Four particles on a line with contact forces, of masses 1, 1, 1 and 1

In the 1D continuum (ħ = 1), four particles with masses 1, 1, 1 and 1 have
H = p₁²/2 + p₂²/2 + p₃²/2 + p₄²/2 − 6δ(x₁₂) − 4δ(x₁₃) − 3δ(x₂₃) − δ(x₂₄) − δ(x₃₄).
E is the bottom of the spectrum at zero total momentum, with no exchange symmetry imposed. Here xᵢⱼ = xᵢ − xⱼ.

Final and intermediate bounds are rounded outwards (lower ones down, upper ones up). Percentage gaps come from the printed bounds.

1. Pairs. If the momentum k is conjugate to a separation x, the lowest level of ak² − gδ(x) is −g²/(4a). A sum of such terms is at least the sum of their minima, and repulsions can be dropped. If each particle splits its kinetic energy equally among its attractive pairs, they get a = 5/12, 5/12, 1/3, 5/12, 5/12, and E ≥ −(36/(5/12) + 16/(5/12) + 9/(1/3) + 2/(5/12))/4 = −39.15.

2. Local energy. The kinks of ψ = exp(−(1/2)(6|x₁₂| + 4|x₁₃| + 3|x₂₃| + |x₂₄| + |x₃₄|)) cancel every δ. With the particles in a given order, ψ decays along each gap at a rate that sums the coefficients across it. Let Q = Σ (change of rate at a particle)²/(its mass). With rates in units of 1/2, Hψ/ψ = −(1/8)Q. Up to symmetry the orders are
1234: rates 10, 8, 2; Q = 10² + 2² + 6² + 2² = 144
1243: rates 10, 8, 8; Q = 10² + 2² + 8² = 168
1324: rates 10, 10, 2; Q = 10² + 8² + 2² = 168
1342: rates 10, 10, 10; Q = 10² + 10² = 200
1423: rates 10, 12, 8; Q = 10² + 2² + 4² + 8² = 184
1432: rates 10, 12, 10; Q = 10² + 2² + 2² + 10² = 208
2134: rates 10, 8, 2; Q = 10² + 2² + 6² + 2² = 144
2143: rates 10, 8, 8; Q = 10² + 2² + 8² = 168
2314: rates 10, 12, 2; Q = 10² + 2² + 10² + 2² = 208
2413: rates 10, 10, 8; Q = 10² + 2² + 8² = 168
3124: rates 8, 10, 2; Q = 8² + 2² + 8² + 2² = 136
3214: rates 8, 12, 2; Q = 8² + 4² + 10² + 2² = 184
By Barta's inequality a worst order, 1432, gives E ≥ −(1/8)·208 = −26.

3. The same ψ as a trial state. An order's weight is its relative multiplicity (1 unless marked) over the product of its rates:
Σ weights = 1/160 + 1/640 + 1/200 + 1/1000 + 1/960 + 1/1200 + 1/160 + 1/640 + 1/240 + 1/800 + 1/160 + 1/192 = 0.040375,
Σ weights·Q = 144/160 + 168/640 + 168/200 + 200/1000 + 184/960 + 208/1200 + 144/160 + 168/640 + 208/240 + 168/800 + 136/160 + 184/192 = 6.615,
so E ≤ −(1/8)·6.615/0.040375 = −6615/323 ≤ −20.47.

Result: −26 ≤ E ≤ −20.47. Relative to the trial state's total binding, 20.47, the gaps are 91.3% (equal shares) and 27.0% (local energy). Orders equivalent to 1432 hold 2.1% of ψ², and those equivalent to 1234, with the joint largest weight, hold 15.5%.

The same argument bounds each pair of fragments. Their largest Q add up to one of these values, each shown for one split:
234 and 1: 4² + 4² = 32
134 and 2: 4² + 1² + 5² = 42
124 and 3: 6² + 1² + 7² = 86
123 and 4: 10² + 1² + 9² = 182
34 and 12: 1² + 1² + 6² + 6² = 74
24 and 13: 1² + 1² + 4² + 4² = 34
23 and 14: 3² + 3² = 18
So the break-up threshold is at least −(1/8)·182 = −22.75, which is too low for −20.47 to prove binding.

Second case. Four particles with masses 1, 1, 1 and 1 have
H = p₁²/2 + p₂²/2 + p₃²/2 + p₄²/2 − 3δ(x₁₂) − δ(x₂₃) − 2δ(x₂₄) − 4δ(x₃₄).

1. Pairs. If each particle splits its kinetic energy equally among its attractive pairs, they get a = 2/3, 5/12, 5/12, 1/2, and E ≥ −(9/(2/3) + 1/(5/12) + 4/(5/12) + 16/(1/2))/4 = −115/8 ≥ −14.38.

2. Local energy. The kinks of ψ = exp(−(1/2)(3|x₁₂| + |x₂₃| + 2|x₂₄| + 4|x₃₄|)) cancel every δ. With rates in units of 1/2, Hψ/ψ = −(1/8)Q. Up to symmetry the orders are
1234: rates 3, 3, 6; Q = 3² + 3² + 6² = 54
1243: rates 3, 3, 5; Q = 3² + 2² + 5² = 38
1324: rates 3, 8, 6; Q = 3² + 5² + 2² + 6² = 74
1342: rates 3, 8, 6; Q = 3² + 5² + 2² + 6² = 74
1423: rates 3, 9, 5; Q = 3² + 6² + 4² + 5² = 86
1432: rates 3, 9, 6; Q = 3² + 6² + 3² + 6² = 90
2134: rates 6, 3, 6; Q = 6² + 3² + 3² + 6² = 90
2143: rates 6, 3, 5; Q = 6² + 3² + 2² + 5² = 74
2314: rates 6, 9, 6; Q = 6² + 3² + 3² + 6² = 90
2413: rates 6, 8, 5; Q = 6² + 2² + 3² + 5² = 74
3124: rates 5, 8, 6; Q = 5² + 3² + 2² + 6² = 74
3214: rates 5, 9, 6; Q = 5² + 4² + 3² + 6² = 86
By Barta's inequality a worst order, 1432, gives E ≥ −(1/8)·90 = −11.25.

3. The same ψ as a trial state.
Σ weights = 1/54 + 1/45 + 1/144 + 1/144 + 1/135 + 1/162 + 1/108 + 1/90 + 1/324 + 1/240 + 1/240 + 1/270 = 14/135 ≤ 0.10371,
Σ weights·Q = 54/54 + 38/45 + 74/144 + 74/144 + 86/135 + 90/162 + 90/108 + 74/90 + 90/324 + 74/240 + 74/240 + 86/270 = 104/15 ≥ 6.9333,
so E ≤ −(1/8)·6.9333/0.10371 ≤ −8.35.

Result: −11.25 ≤ E ≤ −8.35. Relative to the trial state's total binding, 8.35, the gaps are 72.2% (equal shares) and 34.7% (local energy). Orders equivalent to 1432 hold 6.0% of ψ², and those equivalent to 1243, with the largest weight, hold 21.4%.

The same argument bounds each pair of fragments. Their largest Q add up to one of these values, each shown for one split:
234 and 1: 5² + 1² + 6² = 62
134 and 2: 4² + 4² = 32
124 and 3: 3² + 2² + 5² = 38
123 and 4: 3² + 1² + 4² = 26
34 and 12: 4² + 4² + 3² + 3² = 50
24 and 13: 2² + 2² = 8
23 and 14: 1² + 1² = 2
So the break-up threshold is at least −(1/8)·62 = −7.75, and the cluster is bound by at least 0.6.

Third case. Four particles with masses 1, 1, 1 and 1 have
H = p₁²/2 + p₂²/2 + p₃²/2 + p₄²/2 − δ(x₁₂) − 2δ(x₁₃) − 4δ(x₁₄) + δ(x₂₃) − δ(x₂₄) − 3δ(x₃₄).

1. Pairs. If each particle splits its kinetic energy equally among its attractive pairs, they get a = 5/12, 5/12, 1/3, 5/12, 5/12, and E ≥ −(2/(5/12) + 4/(5/12) + 16/(1/3) + 9/(5/12))/4 = −21.

2. Local energy. The kinks of ψ = exp(−(1/2)(|x₁₂| + 2|x₁₃| + 4|x₁₄| − |x₂₃| + |x₂₄| + 3|x₃₄|)) cancel every δ. With rates in units of 1/2, Hψ/ψ = −(1/8)Q. Up to symmetry the orders are
1234: rates 7, 6, 8; Q = 7² + 1² + 2² + 8² = 118
1243: rates 7, 6, 4; Q = 7² + 1² + 2² + 4² = 70
1324: rates 7, 7, 8; Q = 7² + 1² + 8² = 114
1342: rates 7, 7, 1; Q = 7² + 6² + 1² = 86
1423: rates 7, 7, 4; Q = 7² + 3² + 4² = 74
1432: rates 7, 7, 1; Q = 7² + 6² + 1² = 86
2134: rates 1, 6, 8; Q = 1² + 5² + 2² + 8² = 94
2143: rates 1, 6, 4; Q = 1² + 5² + 2² + 4² = 46
2314: rates 1, 7, 8; Q = 1² + 6² + 1² + 8² = 102
2413: rates 1, 7, 4; Q = 1² + 6² + 3² + 4² = 62
3124: rates 4, 7, 8; Q = 4² + 3² + 1² + 8² = 90
3214: rates 4, 7, 8; Q = 4² + 3² + 1² + 8² = 90
By Barta's inequality the worst order, 1234, gives E ≥ −(1/8)·118 = −14.75.

3. The same ψ as a trial state.
Σ weights = 1/336 + 1/168 + 1/392 + 1/49 + 1/196 + 1/49 + 1/48 + 1/24 + 1/56 + 1/28 + 1/224 + 1/224 = 143/784 ≤ 0.18240,
Σ weights·Q = 118/336 + 70/168 + 114/392 + 86/49 + 74/196 + 86/49 + 94/48 + 46/24 + 102/56 + 62/28 + 90/224 + 90/224 = 765/56 ≥ 13.660,
so E ≤ −(1/8)·13.660/0.18240 ≤ −9.36.

Result: −14.75 ≤ E ≤ −9.36. Relative to the trial state's total binding, 9.36, the gaps are 124% (equal shares) and 57.6% (local energy). Orders equivalent to 1234 hold 1.6% of ψ², and those equivalent to 2143, with the largest weight, hold 22.8%.

The same argument bounds each pair of fragments. Their largest Q (0 for one without attraction) add up to one of these values, each shown for one split:
234 and 1: 4² + 4² = 32
134 and 2: 6² + 1² + 7² = 86
124 and 3: 5² + 5² = 50
123 and 4: 3² + 3² = 18
34 and 12: 3² + 3² + 1² + 1² = 20
24 and 13: 1² + 1² + 2² + 2² = 10
So the break-up threshold is at least −(1/8)·86 = −10.75, which is too low for −9.36 to prove binding.